LiHe⁴⁺ at a bond length of 1.5: bounding the mean distance from the nucleus of charge 3 from both sides by a moment bootstrap

An electron moves around two fixed nuclei on the z axis: A, of charge 3, at z = −0.75, and B, of charge 2, at z = 0.75. Its distances are a from A and b from B. E is the ground-state energy. In atomic units, without the constant Coulomb energy between A and B,
  H = −∇²/2 + V, with V = −3/a − 2/b.
Take it as known from a trial state that E ≤ −5.87027. The trial state's other means are not bounds, however. The task is to bound the mean distance from the nucleus of charge 3 in the exact state, without a basis set.

The configurations are |a − b| ≤ 1.5 ≤ a + b. Let c = (a² + b² − 2.25)/(2ab), the cosine of the angle between the directions to A and B. The lowest state is unique and has no nodes, so it is a function of a and b. With Δ = ∇²,
  |∇a|² = 1, |∇b|² = 1, ∇a·∇b = c, Δa = 2/a, Δb = 2/b.
The quantity to bound is the mean of O = a. In the trial state, which comes from a large variational calculation, this mean is about 0.520 (computed).

Let ψ be the lowest state, ⟨X⟩ the mean of X with weight |ψ|², and g = ∇ ln ψ. For any function f, ⟨f(H − E)⟩ = 0, which after integrating by parts reads
  ⟨f|g|²/2 + f(V − E) − Δf/4⟩ = 0.
For any vector field Y, integrating by parts gives
  ⟨Y·g + div Y/2⟩ = 0,
where div(h∇v) = ∇h·∇v + hΔv. Here Y and ∇f must stay bounded near the charges, have no jumps, and grow at most like a power, so that no boundary term is left. The bootstrap keeps a few of these identities, forgets that they come from a wave function, and allows any probability distribution of the configuration and of g that satisfies them. The bound is the most extreme mean of any allowed distribution. An identity that this distribution already satisfies can't improve it alone. One that it violates may not either, if other distributions tie with it. To prove a bound, add the identities with multipliers, so that f and Y become sums. Completing the square in g gives
  ⟨f(V − E) − Δf/4 + div Y/2 − |Y|²/(2f)⟩ ≤ 0, provided that f ≥ 0.
As f ≥ 0, this stays true with E raised to −5.87027. Call the function in these brackets U. Then if O + U ≥ C everywhere, ⟨O⟩ ≥ C, and if O − U ≤ C everywhere, ⟨O⟩ ≤ C. “Proved” means that this was verified rigorously for all configurations by Bernstein subdivision. Proved bounds are rounded outwards. Limits are for ε → 0⁺, and a vanishing probability can still add to a mean that is large there. The distributions are rounded, so they meet even the kept identities only to within about 3% of their terms.

Each round scans a list of 27 simple identities (28 for the upper bound) for single additions, taking each f with its matching Y. It also looks for groups, by adding all the identities up to some degree and, if they gain, dropping the least useful in turn. It sets aside additions that gain too little, are numerically doubtful, or would bring more than 6 new identities or 14 in all. Of the rest it keeps the one with the largest estimate of ln(old gap/new gap)/(n + 1), even if another has a better bound. Here n is the number of identities added, and the gap is to the trial state's mean of O. Any other additions shown are picked afterwards, and only if their bounds are worse and don't nearly tie. The tests on the distributions also come afterwards, and play no part in the choice.

First the lower bound. Start with (1), (2) and (3):
  (1) f = 1: ⟨|g|²⟩/2 − 3⟨1/a⟩ − 2⟨1/b⟩ − E = 0.
  (2) Y = ∇a: ⟨∇a·g⟩ + ⟨1/a⟩ = 0.
  (3) Y = ∇b: ⟨∇b·g⟩ + ⟨1/b⟩ = 0.
With f = 0.003 and Y = 0.02∇a + 0.007∇b, ⟨O⟩ ≥ 0.1 is proved.

Round 1. Some of the candidate identities:
  (4) f = b: ⟨b|g|²⟩/2 − ⟨1/b⟩/2 − 2 − 3⟨b/a⟩ − E⟨b⟩ = 0.
  (5) Y = b∇a: ⟨b∇a·g⟩ + ⟨b/a⟩ + ⟨c⟩/2 = 0.
  (6) f = a: ⟨a|g|²⟩/2 − ⟨1/a⟩/2 − 3 − 2⟨a/b⟩ − E⟨a⟩ = 0.
  (7) f = b²: ⟨b²|g|²⟩/2 − 3/2 − 3⟨b²/a⟩ − 2⟨b⟩ − E⟨b²⟩ = 0.
  (8) Y = b²∇a: ⟨b²∇a·g⟩ + ⟨b²/a⟩ + ⟨bc⟩ = 0.
  (9) Y = b²∇b: ⟨b²∇b·g⟩ + 2⟨b⟩ = 0.
  (10) Y = b∇b: ⟨b∇b·g⟩ + 3/2 = 0.
Adding identities to those kept so far would give (computed):
  (4), (5) and (6): ⟨O⟩ ≥ 0.42
  (7), (8) and (9): ⟨O⟩ ≥ 0.29
  (4), (5) and (10): ⟨O⟩ ≥ 0.32
Keep (4), (5) and (6). Leaving one of them out would give, for example (computed):
  (4) and (5) alone: ⟨O⟩ ≥ 0.32
  (4) and (6) alone: ⟨O⟩ ≥ 0.21
With f = 0.126 − 0.067a + 0.457b and Y = (0.02 + 1.6b)∇a + 0.34∇b, ⟨O⟩ ≥ 0.419 is proved.
The allowed distribution with the smallest ⟨O⟩ is about this one (computed), which no wave function has:
  probability 0.489 at a = 0.353, b = 1.853 (on the axis, on the side of A), with g = −3.14∇a − 0.36∇b
  probability 0.45 at a = 0.26, b = 1.24 (between A and B, on the side of A), with g = −2.97∇a − 0.5∇b
  probability 0.052 at a = 1.7, b = 0.2 (on the axis, on the side of B), with g = −3.29∇a − 3.29∇b
  probability 0.009 at a = 1.4, b = 0.1 (between A and B, on the side of B), with g = −2.31∇a − 4.36∇b
  probability 0.03ε at a = 1/ε, b = 1/ε + 1.5 (far away, on the axis, on the side of A), with g = −4.1∇a

Round 2. Some of the candidate identities, tested on this distribution with E = −5.87027:
  (10) as above.
    Here the left side is −1.99 + 1.50 ≈ −0.49.
  (11) f = a³: ⟨a³|g|²⟩/2 − 3⟨a⟩ − 2⟨a³/b⟩ − 3⟨a²⟩ − E⟨a³⟩ = 0.
    Here the left side tends to +∞.
  (12) Y = a³∇a: ⟨a³∇a·g⟩ + 5⟨a²⟩/2 = 0.
    Here the left side tends to −∞.
  (13) Y = a³∇b: ⟨a³∇b·g⟩ + ⟨a³/b⟩ + 3⟨a²c⟩/2 = 0.
    Here the left side tends to −∞.
  (14) Y = a∇b: ⟨a∇b·g⟩ + ⟨a/b⟩ + ⟨c⟩/2 = 0.
    Here the left side is −1.05 + 0.76 + 0.04 ≈ −0.25.
Adding identities to those kept so far would give (computed):
  (10): ⟨O⟩ ≥ 0.428
  (11), (12) and (13): ⟨O⟩ ≥ 0.469
  (14): ⟨O⟩ ≥ 0.425
Keep (11), (12) and (13). Leaving one of them out would give, for example (computed):
  (11) and (12) alone: ⟨O⟩ ≥ 0.465
  (11) and (13) alone: ⟨O⟩ ≥ 0.464
With f = 0.1667 − 0.097a + 0.206b + 0.006a³ and Y = (0.33 + 0.7b − 0.04a³)∇a + (0.155 + 0.02a³)∇b, ⟨O⟩ ≥ 0.468 is proved.
The allowed distribution with the smallest ⟨O⟩ is about this one (computed), which no wave function has:
  probability 0.422999999 at a = 0.485, b = 1.015 (between A and B, on the side of A), with g = −3.14∇a − 0.48∇b
  probability 0.33 at a = 0.67, b = 2.03 (on the side of A), with g = −3.33∇a − 0.31∇b
  probability 0.24 at a = 0.134, b = 1.634 (on the axis, on the side of A), with g = −3.01∇a − 0.32∇b
  probability 0.007 at a = 1.64, b = 0.14 (on the axis, on the side of B), with g = −4∇a − 3.87∇b
  probability 0.000000001 at a = 201, b = 200 (on the side of B), with g = 6.66∇a − 3.33∇b

Round 3. Some of the candidate identities, tested on this distribution with E = −5.87027:
  (15) Y = a∇a: ⟨a∇a·g⟩ + 3/2 = 0.
    Here the left side is −1.54 + 1.50 ≈ −0.04.
  (8) as above.
    Here the left side is −8.18 + 7.71 + 0.54 ≈ 0.07.
  (10) as above.
    Here the left side is −2.28 + 1.50 ≈ −0.78.
  (14) as above.
    Here the left side is −0.348 + 0.413 + 0.053 ≈ 0.118.
Adding identities to those kept so far would give (computed):
  (15): ⟨O⟩ ≥ 0.471
  (8): no gain (meaning under about 1% of what is left to gain)
  (10) and (15): ⟨O⟩ ≥ 0.491
  (14): ⟨O⟩ ≥ 0.474
  (10): ⟨O⟩ ≥ 0.474
Keep (10) and (15). With f = 0.5027 − 0.331a + 0.218b + 0.008a³ and Y = (1.126 − 0.7a + 0.8b − 0.002a³)∇a + (0.259 − 0.034b − 0.02a³)∇b, ⟨O⟩ ≥ 0.49 is proved.
The allowed distribution with the smallest ⟨O⟩ is about this one (computed), which no wave function has:
  probability 0.665997 at a = 0.428, b = 1.397 (on the side of A), with g = −2.92∇a − 0.32∇b
  probability 0.16 at a = 0.93, b = 2.1 (on the side of A), with g = −3.27∇a − 0.26∇b
  probability 0.12 at a = 0.1, b = 1.6 (on the axis, on the side of A), with g = −2.85∇a − 0.25∇b
  probability 0.046 at a = 0.7, b = 0.8 (between A and B, on the side of A), with g = −2.85∇a − 0.5∇b
  probability 0.007 at a = 1.4, b = 0.1 (between A and B, on the side of B), with g = −2.66∇a − 2.42∇b
  probability 0.001 at a = 1.9, b = 0.4 (on the axis, on the side of B), with g = −6.44∇a − 6.82∇b
  probability 0.000003 at a = 6.5, b = 5 (on the axis, on the side of B), with g = −0.016∇a + 3.3∇b

Round 4. Some of the candidate identities, tested on this distribution with E = −5.87027:
  (16) Y = ab∇a: ⟨ab∇a·g⟩ + 3⟨b⟩/2 + ⟨ac⟩/2 = 0.
    Here the left side is −2.37 + 2.24 + 0.03 ≈ −0.10.
  (7) as above.
    Here the left side is 11.3 − 1.5 − 20.7 − 3.0 + 13.7 ≈ −0.2.
  (8) as above.
    Here the left side is −7.23 + 6.91 + 0.33 ≈ 0.01.
  (9) as above.
    Here the left side is −2.91 + 2.99 ≈ 0.08.
  (14) as above.
    Here the left side is −0.411 + 0.425 + 0.064 ≈ 0.078.
  (17) Y = a²∇a: ⟨a²∇a·g⟩ + 2⟨a⟩ = 0.
    Here the left side is −0.940 + 0.980 ≈ 0.040.
  (18) f = a²: ⟨a²|g|²⟩/2 − 3/2 − 2⟨a²/b⟩ − 3⟨a⟩ − E⟨a²⟩ = 0.
    Here the left side is 1.74 − 1.50 − 0.66 − 1.47 + 1.77 ≈ −0.12.
Adding identities to those kept so far would give (computed):
  (16): ⟨O⟩ ≥ 0.4934
  (7), (8) and (9): ⟨O⟩ ≥ 0.4964
  (14): ⟨O⟩ ≥ 0.4946
  (14), (17) and (18): ⟨O⟩ ≥ 0.5034
  (17): no gain
Keep (14), (17) and (18). Leaving one of them out would give, for example (computed):
  (14) and (17) alone: ⟨O⟩ ≥ 0.4948
  (14) and (18) alone: ⟨O⟩ ≥ 0.4946
With f = 0.7958 − 0.011a + 0.2027b − 0.46a² + 0.1273a³ and Y = (2.395 − 0.2a + 0.6b − 1.3a² + 0.36a³)∇a + (0.1824 + 0.3a − 0.02b − 0.04a³)∇b, ⟨O⟩ ≥ 0.5029 is proved.

Now the upper bound. Start with (1), (2) and (3).
No bound is found with these alone, so the search first adds (6) and (14).
With f = 0.005 + 0.27a and Y = 0.22∇a + (0.56a − 0.02)∇b, ⟨O⟩ ≤ 0.91 is proved.

Round 1. Some of the candidate identities:
  (19) Y = a²∇b: ⟨a²∇b·g⟩ + ⟨a²/b⟩ + ⟨ac⟩ = 0.
Adding identities to those kept so far would give (computed):
  (5): ⟨O⟩ ≤ 0.89
  (4), (5) and (10): ⟨O⟩ ≤ 0.79
  (17), (18) and (19): ⟨O⟩ ≤ 0.68
  (7), (8) and (9): ⟨O⟩ ≤ 0.81
  (10): ⟨O⟩ ≤ 0.88
Keep (17), (18) and (19). Leaving one of them out would give, for example (computed):
  (17) and (18) alone: ⟨O⟩ ≤ 0.88
With f = 0.151 + 0.05a + 0.184a² and Y = (0.48 + 0.03a²)∇a + (0.037 − 0.07a + 0.6a²)∇b, ⟨O⟩ ≤ 0.68 is proved.
The allowed distribution with the largest ⟨O⟩ is about this one (computed), which no wave function has:
  probability 0.579 at a = 0.77, b = 2.27 (on the axis, on the side of A), with g = −1.67∇a − 1.13∇b
  probability 0.38 at a = 0.46, b = 1.04 (between A and B, on the side of A), with g = −2.28∇a − 0.62∇b
  probability 0.041 at a = 1.4, b = 0.1 (between A and B, on the side of B), with g = −0.926∇a − 1.92∇b
  probability 0.59ε at a = ε, b = 1.5 + ε (at A), with g = −3.18∇a − 0.25∇b
  probability 0.099ε² at a = 1/ε, b = 1/ε + 1.5 (far away, on the axis, on the side of A), with g = −0.16∇a − 3.26∇b

Round 2. Some of the candidate identities, tested on this distribution with E = −5.87027:
  (20) f = a²b: ⟨a²b|g|²⟩/2 − ⟨a²/b⟩/2 − 3⟨b⟩/2 − 2⟨a²⟩ − 3⟨ab⟩ − ⟨ac⟩ − E⟨a²b⟩ = 0.
    Here the left side tends to +∞.
  (21) Y = a²b∇b: ⟨a²b∇b·g⟩ + 3⟨a²⟩/2 + ⟨abc⟩ = 0.
    Here the left side tends to −∞.
  (5) as above.
    Here the left side is −4.33 + 3.45 + 0.08 ≈ −0.80.
  (15) as above.
    Here the left side is −1.48 + 1.50 ≈ 0.02.
  (22) Y = a²b∇a: ⟨a²b∇a·g⟩ + 2⟨ab⟩ + ⟨a²c⟩/2 = 0.
    Here the left side tends to −∞.
  (4) as above.
    Here the left side is 5.7 − 0.5 − 2.0 − 10.4 + 10.1 ≈ 2.9.
  (10) as above.
    Here the left side is −3.03 + 1.50 ≈ −1.53.
Adding identities to those kept so far would give (computed):
  (5): ⟨O⟩ ≤ 0.639
  (15): ⟨O⟩ ≤ 0.668
  (20), (21) and (22): ⟨O⟩ ≤ 0.569
  (4), (5) and (10): ⟨O⟩ ≤ 0.623
  (10): ⟨O⟩ ≤ 0.638
Keep (20), (21) and (22). Leaving one of them out would give, for example (computed):
  (20) and (21) alone: ⟨O⟩ ≤ 0.641
  (20) and (22) alone: ⟨O⟩ ≤ 0.641
With f = 0.2733 + 0.02a + 0.302a² + 0.004a²b and Y = (0.83 − 0.01a² + 0.5a²b)∇a + (0.023 + 0.2a + 0.85a² − 0.5a²b)∇b, ⟨O⟩ ≤ 0.572 is proved.
The allowed distribution with the largest ⟨O⟩ is about this one (computed), which no wave function has:
  probability 0.469 at a = 0.605, b = 1.558 (on the side of A), with g = −2.79∇a − 0.43∇b
  probability 0.24 at a = 0.335, b = 1.165 (between A and B, on the side of A), with g = −2.84∇a − 0.38∇b
  probability 0.21 at a = 0.33, b = 1.83 (on the axis, on the side of A), with g = −2.96∇a − 0.26∇b
  probability 0.062 at a = 1.46, b = 0.36 (on the side of B), with g = −1.26∇a − 1.84∇b
  probability 0.017 at a = 2.1, b = 0.6 (on the axis, on the side of B), with g = −1.27∇a − 1.73∇b
  probability 0.002 at a = 3.8, b = 3.9 (on the side of A), with g = −5.84∇a + 3.06∇b
  probability 0.58ε at a = ε, b = 1.5 + ε (at A), with g = −3.04∇a − 0.084∇b

Round 3. Some of the candidate identities, tested on this distribution with E = −5.87027:
  (10) as above.
    Here the left side is −1.54 + 1.50 ≈ −0.04.
  (5) as above.
    Here the left side is −4.14 + 4.10 + 0.06 ≈ 0.02.
  (23) Y = ab∇b: ⟨ab∇b·g⟩ + 3⟨a⟩/2 + ⟨bc⟩/2 = 0.
    Here the left side is −0.918 + 0.851 + 0.166 ≈ 0.099.
  (4) as above.
    Here the left side is 6.1 − 0.4 − 2.0 − 12.3 + 8.4 ≈ −0.2.
  (15) as above.
    Here the left side is −1.49 + 1.50 ≈ 0.01.
Adding identities to those kept so far would give (computed):
  (10): no gain
  (4), (5) and (10): ⟨O⟩ ≤ 0.564
  (15): no gain
  (5): no gain
  (5), (10) and (23): ⟨O⟩ ≤ 0.554
Keep (5), (10) and (23). Leaving one of them out would give, for example (computed):
  (5) and (23) alone: ⟨O⟩ ≤ 0.564
  (5) and (10) alone: ⟨O⟩ ≤ 0.568
With f = 0.3076 − 0.01a + 0.362a² + 0.017a²b and Y = (1.128 − 0.14b − 0.05a² + 0.65a²b)∇a + (0.052 − 0.11a − 0.046b + 1.16a² + 0.3ab − 0.7a²b)∇b, ⟨O⟩ ≤ 0.556 is proved.

Together, 0.5029 ≤ ⟨O⟩ ≤ 0.556.